Temple's bound with a proved gap for a 12-site piece of the square lattice in the Hubbard model

The sites, with one orbital each, lie on a square grid:

     1   2
 3   4   5   6
 7       8   9
10  11  12

The 14 nearest-neighbour bonds are 1–2, 3–4–5–6, 8–9, 10–11–12, 1–4, 2–5, 3–7, 5–8, 6–9, 7–10 and 8–12. The Hamiltonian is H = −Σ tᵢⱼhᵢⱼ + U Σ nᵢ↑nᵢ↓, where hᵢⱼ = Σσ (c†ᵢσ cⱼσ + h.c.) hops along a bond. The hopping tᵢⱼ is 0.5 on 7–10 and 10–11, and 1 on the other bonds, with U = 2.

With four electrons and total spin 0, this finite lattice model has 1,716 multiplets, with energies E₀ ≤ E₁ ≤ …. We bound E₀ from both sides, using only products of the Hamiltonian with vectors.

Bounds are rounded outwards: lower ones (including Temple's ρ) down, and upper ones (the mean energies) up. Differences and percentages come from the printed numbers.

Temple's inequality says that a state with mean energy m and variance σ² gives E₀ ≥ m − σ²/(ρ − m), provided that m < ρ ≤ E₁. It follows from ⟨(H − E₀)(H − ρ)⟩ ≥ 0. A Ritz value for E₁ is an upper bound, so it can't serve as ρ. But the repulsion is positive, so no level Eⱼ falls as U grows, and at U = 0 all are known. The one-electron levels are ±2.5799, ±1.7321, ±1.3087, ±1, ±0.3628 and 0 (twice). Listing their occupations from the lowest up, the free singlets begin:

level | occupations | energy
E₀ | 22 | −8.6240
E₁ | 211 | −8.2006
E₂ | 2101 | −7.8919
E₃ | 202 | −7.7772
E₄ | 2011 | −7.4685
E₅ | 121 | −7.3528

The free E₁ gives ρ = −8.201, but at U = 2 the best trial state has m = −7.9736546, which is above it. So start from E₃ ≥ −7.778 and raise U in steps, with the start and the steps planned from the numerical low spectrum up to the final U. Eⱼ ≥ x means that at most j levels lie below x, so finding i of them in a window under x leaves at most j − i below the window, there and at all larger U. Residuals verify each value to 10⁻⁴ (0.01 s in all, without the planning).

U | known | eigenvalues found below that | conclusion
0.25 | E₃ ≥ −7.778 | −7.7854 | E₂ ≥ −7.786
1.25 | E₂ ≥ −7.786 | −7.79092 | E₁ ≥ −7.792

So ρ = −7.792 is valid at U = 2, whereas such a chain from E₂ is estimated to end near −7.90. The trial states are Lanczos vectors grown from the free ground singlet, which has Σ⟨nᵢ↑nᵢ↓⟩ = 2×0.039 + 2×0.020 + 2×0.024 + 2×0.098 + 0.085 + 2×0.002 + 0.0000007 ≈ 0.451, and so m ≈ −8.6240 + 2×0.451. The tridiagonal matrix begins with −7.72, −1.09, −0.71, 2.62, 1.76 on its diagonal and 1.15, 2.71, 4.28, 5.30 beside it. Lehmann's bound is Temple's for the vector of the same Krylov space that makes it highest. Widths are shares of the 0.253 that m gains in all.

Lanczos steps | m ≥ E₀ | σ² | ρ − m | Temple | width | Lehmann | width
0 | −7.721 | 1.32 | −0.071 | no bound | – | no bound | –
1 | −7.9145 | 0.201 | 0.1225 | −9.56 | 650% | −9.38 | 579%
2 | −7.946 | 0.0943 | 0.154 | −8.56 | 243% | −8.36 | 164%
3 | −7.959 | 0.0447 | 0.167 | −8.23 | 107% | −8.12 | 64%
4 | −7.966 | 0.0206 | 0.174 | −8.09 | 49% | −8.032 | 26%
6 | −7.971 | 0.00504 | 0.179 | −8.000 | 11% | −7.986 | 5.9%
8 | −7.9730 | 0.00182 | 0.1810 | −7.984 | 4.3% | −7.9770 | 1.6%
10 | −7.9735 | 0.000472 | 0.1815 | −7.9762 | 1.1% | −7.9747 | 0.47%
12 | −7.973633 | 0.000096 | 0.181633 | −7.97417 | 0.21% | −7.97389 | 0.10%
15 | −7.9736546 | 0.0000050 | 0.1816546 | −7.973683 | 0.011% | −7.973672 | 0.0069%

Taking E₀ ≈ −7.9736546, after three steps the upper bound is off by 0.015 and Temple's by 0.26. The inequality allows the admixed states to sit at ρ, 0.182 above E₀, while their typical excitation energy σ²/(m − E₀) is 0.0447/0.015 ≈ 3.0. The numerical E₁ ≈ −7.620 in place of ρ would narrow Temple's last bracket by a factor of 1.95. Temple's last bound is −7.973683, and Lehmann's best gives −7.973672 ≤ E₀ ≤ −7.9736546. This singlet is nondegenerate, with the next at least 0.1816546 higher.